Density-matrix bounds for H₂PPH⁺ as the P1–P2 bond stretches, (8e, 7o)

The model geometry is planar Cs, with these bond lengths in Å: P1–P2 2.00; P1–H1 1.43; P2–H2 1.41; P2–H3 1.40. Angles: H2–P2–P1 127°, H3–P2–P1 120°, H1–P1–P2 90°. Dihedral: H2–P2–P1–H1 0°. From there P1–P2 is set to r = 1.7, 2, 2.4, 2.9, 3.4, 4 and 5 Å, the pieces moving rigidly. At each point H is the Coulomb Hamiltonian of 8 electrons in the 7 natural orbitals of a ¹A′ CASSCF/cc-pVDZ solution, with 12 inner orbitals (10 a′, 2 a″) kept full. This finite model is defined by its integrals in double precision, and its lower bounds say nothing about the continuum.

Orbitals at 2 Å (Cs labels; main atomic weights):
1 (a′): mainly s; P1 3s 70%, P2 3p 15%
2 (a′): σ(P1–H1); P1 3p 61%, H1 1s 32%
3 (a′): σ(P1–P2); P1 3p 42%, P2 3p 23%, P2 3s 12%
4 (a″): π(P1–P2); P2 3p 58%, P1 3p 41%
5 (a″): π*(P1–P2); P1 3p 58%, P2 3p 41%
6 (a′): σ*(P1–P2, P1–H1); P1 3p 53%, H1 1s 21%
7 (a′): σ*(P1–P2, P1–H1); P1 3p 33%, H1 1s 29%, P1 3s 14%

E(r) is H's lowest singlet eigenvalue, in millihartree (mEh) from −682.908 hartree. The correlation energy will mean its depth below the restricted Hartree–Fock solution of H that is reached from Φ, the closed-shell determinant of these orbitals with most weight in that state. How do the lower bounds hold up along this path, and do MP2 or coupled cluster fall below them?

Energy bounds are rounded outwards (lower ones down, upper ones up), and MP2, CCSD and CCSD(T) energies towards E. The bounds' gaps, and the percentages that follow, come from the printed numbers.

⟨H⟩ is linear in the one- and two-electron density matrices (the moments), so its minimum under conditions that every state obeys is a lower bound, here certified in interval arithmetic. The minimizing moments are called the optimum. With annihilators a, occupations n = a†a and their total N, ⟨B†B⟩ ≥ 0 for any linear combination B of monomials aa (D), a†a† (Q) or a†a (G). For aaa (T1) or a†aa (T2), the three-electron terms cancel in ⟨B†B + BB†⟩ ≥ 0. The moments are spin-invariant, and obey the sum rules ⟨X(N − 8)⟩ = ⟨XS_z⟩ = 0 for X = 1 or a†a.

Full CI gives the trial state Ψ (¹A′), which is numerically exact, so the gaps below are the lower bounds' own slack.
r | natural occupations | weight of Φ | correlation energy | E ≤
1.7 Å | 1.99 1.98 1.97 1.95 0.05 0.03 0.02 | 0.95 | 54.1 | 16.973
2 Å | 1.99 1.97 1.97 1.90 0.11 0.04 0.02 | 0.92 | 69.2 | −69.478
2.4 Å | 1.99 1.97 1.94 1.74 0.26 0.06 0.03 | 0.83 | 100 | −46.766
2.9 Å | 1.99 1.97 1.90 1.43 0.57 0.11 0.03 | 0.66 | 139 | 2.647
3.4 Å | 1.99 1.97 1.86 1.21 0.79 0.15 0.03 | 0.54 | 140 | 37.179
4 Å | 1.99 1.97 1.79 1.09 0.91 0.22 0.03 | 0.46 | 125 | 64.78
5 Å | 1.99 1.97 1.18 1.01 0.99 0.82 0.03 | 0.24 | 110 | 80.96

Lower bounds, with each gap as a share of the correlation energy:
r | DQ | DQG | DQG+T1 | DQG+T1+T2
1.7 Å | −105.5 (226%) | 7.13 (18%) | 13.55 (6.3%) | 16.811 (0.30%)
2 Å | −214.0 (209%) | −78.91 (14%) | −73.08 (5.2%) | −69.700 (0.32%)
2.4 Å | −262 (215%) | −59.29 (13%) | −52.60 (5.8%) | −47.272 (0.51%)
2.9 Å | −300 (218%) | −11.86 (10%) | −4.80 (5.4%) | 1.804 (0.61%)
3.4 Å | −335 (266%) | 20.34 (12%) | 28.56 (6.2%) | 36.231 (0.68%)
4 Å | −378 (354%) | 42.4 (18%) | 51.35 (11%) | 60.74 (3.2%)
5 Å | −460 (492%) | 55.0 (24%) | 59.7 (19%) | 63.88 (16%)
mean seconds | 0.1 | 0.2 | 0.4 | 2.4

Next is the DQG optimum, uncertified. An eigenvalue is the least value of a condition's mean square over B with coefficients of norm 1 (– if above −10⁻⁵).
r | DQG gap | largest difference from Ψ's occupations | T1 eigenvalue | T2 eigenvalue | gap closed by T1
1.7 Å | 9.843 | 0.015 | −0.010 | −0.015 | 65%
2 Å | 9.432 | 0.023 | −0.0077 | −0.013 | 62%
2.4 Å | 12.524 | 0.022 | −0.013 | −0.020 | 53%
2.9 Å | 14.507 | 0.048 | −0.025 | −0.034 | 49%
3.4 Å | 16.839 | 0.070 | −0.035 | −0.046 | 49%
4 Å | 22.38 | 0.096 | −0.064 | −0.078 | 40%
5 Å | 25.96 | 0.046 | −0.043 | −0.080 | 18%

At 2 Å, Ψ has the leading weights |2222000⟩ 0.918, |2220200⟩ 0.041, |2211110⟩ 0.0090 (digits are occupations of that point's natural orbitals, in order). The DQG optimum violates T1, for example on orbitals 1 [mainly s], 2 [σ(P1–H1)], 3 [σ(P1–P2)] and 6, 7 [σ*(P1–P2, P1–H1)]. Take B₁ = a₇↓a₃↑a₁↑, B₂ = a₆↓a₂↑a₁↑ and B₃ = a₇↓a₂↑a₁↑ (braces are anticommutators).
rounded mean of | Ψ | DQG
{B₁†, B₁} = n₁↑n₃↑n₇↓ + (1−n₁↑)(1−n₃↑)(1−n₇↓) = 1 − n₁↑ − n₃↑ − n₇↓ + n₁↑n₃↑ + n₁↑n₇↓ + n₃↑n₇↓ | 0.0087 | 0.0073
{B₂†, B₂} = n₁↑n₂↑n₆↓ + (1−n₁↑)(1−n₂↑)(1−n₆↓) | 0.0101 | 0.0073
{B₃†, B₃} = n₁↑n₂↑n₇↓ + (1−n₁↑)(1−n₂↑)(1−n₇↓) | 0.0050 | 0.0048
{B₁†, B₂} = [n₁↑ + (1−n₁↑)]a†₃↑a†₇↓a₆↓a₂↑ = a†₃↑a†₇↓a₆↓a₂↑ | 0.0032 | 0.0032
{B₁†, B₃} = [n₁↑n₇↓ − (1−n₁↑)(1−n₇↓)]a†₃↑a₂↑ = −(1 − n₁↑ − n₇↓)a†₃↑a₂↑ | −0.0015 | −0.0032
{B₂†, B₃} = [n₁↑n₂↑ − (1−n₁↑)(1−n₂↑)]a†₆↓a₇↓ = −(1 − n₁↑ − n₂↑)a†₆↓a₇↓ | 0.0046 | 0.0051
For B = B₁ − B₂ + B₃, the last column gives ⟨B†B + BB†⟩ = 0.0073 + 0.0073 + 0.0048 − 2×0.0032 − 2×0.0032 − 2×0.0051 = −0.0036, against 0.0052 in Ψ. Alone, this 3×3 block gives E ≥ −78.76, closing 1.6% of the gap.

That optimum also violates T2, for example on orbitals 1 [mainly s], 3 [σ(P1–P2)] and 4 [π(P1–P2)]. Take B₁ = a†₄↓a₃↑a₁↑ and B₂ = a†₁↓a₄↑a₁↑.
rounded mean of | Ψ | DQG
{B₁†, B₁} = n₁↑n₃↑(1−n₄↓) + (1−n₁↑)(1−n₃↑)n₄↓ = n₄↓ + n₁↑n₃↑ − n₁↑n₄↓ − n₃↑n₄↓ | 0.0439 | 0.0461
{B₂†, B₂} = n₁↑(1−n₁↓)n₄↑ + (1−n₁↑)n₁↓(1−n₄↑) | 0.0015 | 0.0004
{B₁†, B₂} = [n₁↑ + (1−n₁↑)]a†₁↓a†₃↑a₄↓a₄↑ = a†₁↓a†₃↑a₄↓a₄↑ | 0.0037 | 0.0077
In the last column the cross term's size exceeds the Cauchy–Schwarz limit √(0.0461×0.0004) = 0.0043. For B = B₁ − 4B₂, ⟨B†B + BB†⟩ = 0.0461 + 16×0.0004 − 8×0.0077 = −0.0091, against 0.0383 in Ψ. Alone, this 2×2 block gives E ≥ −78.87, closing 0.4% of the gap.

At 5 Å, where the DQG gap is largest in mEh, Ψ has the leading weights |2211110⟩ 0.236, |2222000⟩ 0.235, |2220200⟩ 0.228. The DQG optimum violates T2, for example on orbitals 3 [σ(P1–P2)], 4 [π(P1–P2)], 5 [π*(P1–P2)] and 6 [σ*(P1–P2)]. Take B₁ = a†₅↓a₆↑a₄↑ and B₂ = a†₆↓a₆↑a₃↑.
rounded mean of | Ψ | DQG
{B₁†, B₁} = n₄↑(1−n₅↓)n₆↑ + (1−n₄↑)n₅↓(1−n₆↑) = n₅↓ − n₄↑n₅↓ + n₄↑n₆↑ − n₅↓n₆↑ | 0.378 | 0.381
{B₂†, B₂} = n₃↑n₆↑(1−n₆↓) + (1−n₃↑)(1−n₆↑)n₆↓ | 0.161 | 0.019
{B₁†, B₂} = −[n₆↑ + (1−n₆↑)]a†₄↑a†₆↓a₅↓a₃↑ = −a†₄↑a†₆↓a₅↓a₃↑ | −0.244 | −0.128
In the last column the cross term's size exceeds the Cauchy–Schwarz limit √(0.381×0.019) = 0.085. For B = B₁ + 3B₂, ⟨B†B + BB†⟩ = 0.381 + 9×0.019 − 6×0.128 = −0.216, against 0.363 in Ψ. Alone, this 2×2 block gains next to nothing.

That optimum also violates T1, for example on orbitals 3 [σ(P1–P2)], 4 [π(P1–P2)], 5 [π*(P1–P2)] and 6 [σ*(P1–P2)]. Take B₁ = a₅↑a₃↓a₃↑ and B₂ = a₆↑a₄↓a₃↑.
rounded mean of | Ψ | DQG
{B₁†, B₁} = n₃↑n₃↓n₅↑ + (1−n₃↑)(1−n₃↓)(1−n₅↑) = 1 − n₃↑ − n₃↓ − n₅↑ + n₃↑n₃↓ + n₃↑n₅↑ + n₃↓n₅↑ | 0.377 | 0.366
{B₂†, B₂} = n₃↑n₄↓n₆↑ + (1−n₃↑)(1−n₄↓)(1−n₆↑) | 0.160 | 0.021
{B₁†, B₂} = [n₃↑ + (1−n₃↑)]a†₃↓a†₅↑a₆↑a₄↓ = a†₃↓a†₅↑a₆↑a₄↓ | 0.244 | 0.128
In the last column the cross term's size exceeds the Cauchy–Schwarz limit √(0.366×0.021) = 0.088. For B = B₁ − 3B₂, ⟨B†B + BB†⟩ = 0.366 + 9×0.021 − 6×0.128 = −0.213, against 0.353 in Ψ. Alone, this 2×2 block gains next to nothing.

MP2, CCSD (iterated from the CISD amplitudes) and CCSD(T) are floating-point values for the same H, on the restricted Hartree–Fock solution that Φ relaxes to. A value below a lower bound is marked with the first rung that shows it. A – means that the method was not run, the reference being too poor, or did not converge. Unmarked values lie above E.
r | HOMO–LUMO gap (hartree) | MP2 | CCSD | CCSD(T)
1.7 Å | 0.56 | 33.0 | 17.61 | 17.168
2 Å | 0.43 | −48.9 | −68.50 | −69.13
2.4 Å | 0.31 | −18.6 | −44.5 | −46.10
2.9 Å | 0.22 | 57.3 | 4.26 | −1.6 < DQG+T1+T2
3.4 Å | 0.18 | 126.8 | 42.4 | 4.9 < DQG
4 Å | 0.14 | 154.2 | 76.3 | 15.3 < DQG
5 Å | 0.11 | 170.5 | – | –
CCSD(T) is below this H's exact energy at 2.9 Å, 3.4 Å and 4 Å, at 4 Å by at least 60.74 − 15.3 = 45.44 mEh (36% of the correlation energy).

One point's lower bound and another's upper bound enclose E(5 Å) − E(2 Å), which the trial energies put at 150.438.
conditions | at least | at most | width over that
DQG | 55.0 − (−69.478) = 124.478 | 80.96 − (−78.91) = 159.87 | 24%
DQG+T1 | 59.7 − (−69.478) = 129.178 | 80.96 − (−73.08) = 154.04 | 17%
DQG+T1+T2 | 63.88 − (−69.478) = 133.358 | 80.96 − (−69.700) = 150.66 | 12%
DQG proves that 2 Å is the lowest of these points in this orbital space, whereas DQ cannot rule out 1.7 Å, 2.4 Å, 2.9 Å, 3.4 Å, 4 Å or 5 Å.